A particle in a polyiamond of 28 triangles

·· ·· ▲A ▼B ▲C ▼D ··
▼E ▲F ▼G ▲H ▼I ▲J ··
·· ▼K ▲L ▼M ▲N ▼O ··
▼P ▲Q ▼R ▲S ▼T ▲U ▼V
▲W ▼X ▲Y ▼Z ▲a ▼b ··

These equilateral triangles of side 1 are joined along their common edges. Bound the lowest eigenvalue λ₁ of the continuum −∇² with hard walls. How much must be known about the higher levels?

Bounds are rounded outwards (lower ones down, upper ones up), and the tabulated levels μ are rounded down and Ritz values up. Gaps come from the printed bounds.

The area is 7√3, so Faber–Krahn gives λ₁ ≥ 1.498. Along the three lattice directions, chord lengths ℓ are at most (5, 4, 4) in R; (4, 4, 4) in S and T; (5, 4, 3) in H, L and M. Each chord costs at least π²/ℓ², |∇ψ|² is 2/3 of the three squared derivatives' sum, and no triangle, listed or not, has a smaller Σ1/ℓ² than the first, so λ₁ ≥ (2π²/3)(1/25 + 1/16 + 1/16) ≥ 1.085.

Crouzeix–Raviart functions are linear on each triangle and match only at edge midpoints. Their lowest level μ obeys μu = 16u − 4s, where s sums u over the other edges of an edge's two triangles. By Collatz–Wielandt, the largest s/u for any positive u on the 33 inner edges bounds μ from below:

edge | u | s | s/u ≤
AB | 18 | 39 + 22 = 61 | 3.389
AG | 39 | 18 + 49 + 71 = 138 | 3.539
BC | 22 | 18 + 18 + 42 = 78 | 3.546
CD | 18 | 22 + 42 = 64 | 3.556
CI | 42 | 22 + 18 + 69 + 39 = 148 | 3.524
EF | 25 | 49 + 39 = 88 | 3.520
FG | 49 | 39 + 25 + 39 + 71 = 174 | 3.552
FK | 39 | 25 + 49 + 65 = 139 | 3.565
GH | 71 | 39 + 49 + 69 + 94 = 251 | 3.536
HI | 69 | 42 + 71 + 94 + 39 = 246 | 3.566
HM | 94 | 71 + 69 + 98 + 96 = 334 | 3.554
IJ | 39 | 42 + 69 + 28 = 139 | 3.565
JO | 28 | 39 + 60 = 99 | 3.536
KL | 65 | 39 + 98 + 94 = 231 | 3.554
LM | 98 | 94 + 65 + 94 + 96 = 349 | 3.562
LR | 94 | 65 + 98 + 76 + 95 = 334 | 3.554
MN | 96 | 94 + 98 + 60 + 89 = 341 | 3.553
NO | 60 | 28 + 96 + 89 = 213 | 3.550
NT | 89 | 96 + 60 + 92 + 69 = 317 | 3.562
PQ | 35 | 76 + 46 = 122 | 3.486
QR | 76 | 94 + 35 + 46 + 95 = 270 | 3.553
QX | 46 | 35 + 76 + 22 + 31 = 164 | 3.566
RS | 95 | 94 + 76 + 92 + 75 = 337 | 3.548
ST | 92 | 89 + 95 + 75 + 69 = 328 | 3.566
SZ | 75 | 95 + 92 + 41 + 39 = 267 | 3.560
TU | 69 | 89 + 92 + 29 + 34 = 244 | 3.537
UV | 29 | 69 + 34 = 103 | 3.552
Ub | 34 | 69 + 29 + 21 = 119 | 3.500
WX | 22 | 46 + 31 = 77 | 3.500
XY | 31 | 46 + 22 + 41 = 109 | 3.517
YZ | 41 | 75 + 31 + 39 = 145 | 3.537
Za | 39 | 75 + 41 + 21 = 137 | 3.513
ab | 21 | 34 + 39 = 73 | 3.477

So μ ≥ 16 − 4×82/23 = 40/23, from HI, QX and ST. Liu's bound 1/λ₁ ≤ 1/μ + (0.1893h)² allows for what such functions miss on triangles of side h. With h = 1 it gives λ₁ ≥ 1.637. From above, take a continuous piecewise linear ψ with these values on the lattice with h = 1/2, where dots lie on the wall:

             ·   ·   ·   ·   ·
           ·   5   5   3   ·
 ·   ·   ·   8  11   8   ·
   ·   3  10  16  15   9   ·
     ·   8  16  20  16   7   ·
       ·  11  20  20  11   ·
 ·   ·   ·  15  20  15   ·   ·   ·
   ·   3  10  17  17  10   3   ·
     ·   6  12  14  11   6   ·
   ·   2   5   7   7   5   ·
 ·   ·   ·   ·   ·   ·   ·

With Σψ² = 5377 and Σψψ′ = 13895 over neighbouring pairs, λ₁ ≤ 32(16131 − 13895)/(16131 + 13895) ≤ 2.384. On finer meshes, the same two methods give:

h | edges | μ | lower | upper | gap/upper | time
1/2 | 150 | 2.0107 | 1.975 | 2.375 | 17% | 20 ms
1/4 | 636 | 2.098 | 2.088 | 2.235 | 6.6% | 30 ms
1/8 | 2616 | 2.13458 | 2.132 | 2.189 | 2.6% | 90 ms
1/16 | 10608 | 2.149 | 2.148 | 2.171 | 1.1% | 1.0 s (also bounding λ₂ to λ₅)

The finest mesh also proves λ₂ ≥ ρ = 3.66. For a normalized trial state u of energy Λ < ρ and a field σ with div σ = −Λu, let η² = ∫|σ − ∇u|². Lehmann–Goerisch gives 1/λ₁ ≤ 1/Λ + ρη²/(Λ²(ρ − Λ)).

degree | triangles | η² | lower | upper Λ | gap/upper | time
2 | 112 | 0.0415 | 2.090 | 2.189 | 4.5% | 30 ms
4 | 112 | 0.011 | 2.140 | 2.167 | 1.2% | 40 ms
2 | 212, graded | 0.0057 | 2.150 | 2.1648 | 0.68% | 30 ms
4 | 312, graded | 5.0×10⁻⁵ | 2.15962 | 2.15975 | 0.0060% | 70 ms

Keep degree 4 without grading, whose lowest Ritz values are 2.167, 3.674, 6.446 and 6.641. With n states, ρ must bound level n + 1 and exceed the n-th of these.

n | source of ρ | ρ | λ₁ ≥ | gap/2.167
1 | two equal discs (Krahn–Szegő) | 2.99 | 2.128 | 1.8%
1 | h = 1/2 | 3.41 | 2.137 | 1.4%
1 | h = 1/4 | 3.58 | 2.139 | 1.3%
1 | h = 1/16 | 3.66 | 2.140 | 1.2%
2 | h = 1/16 | 6.39 | 2.150 | 0.78%
4 | h = 1/16 | 7.68 | 2.151 | 0.74%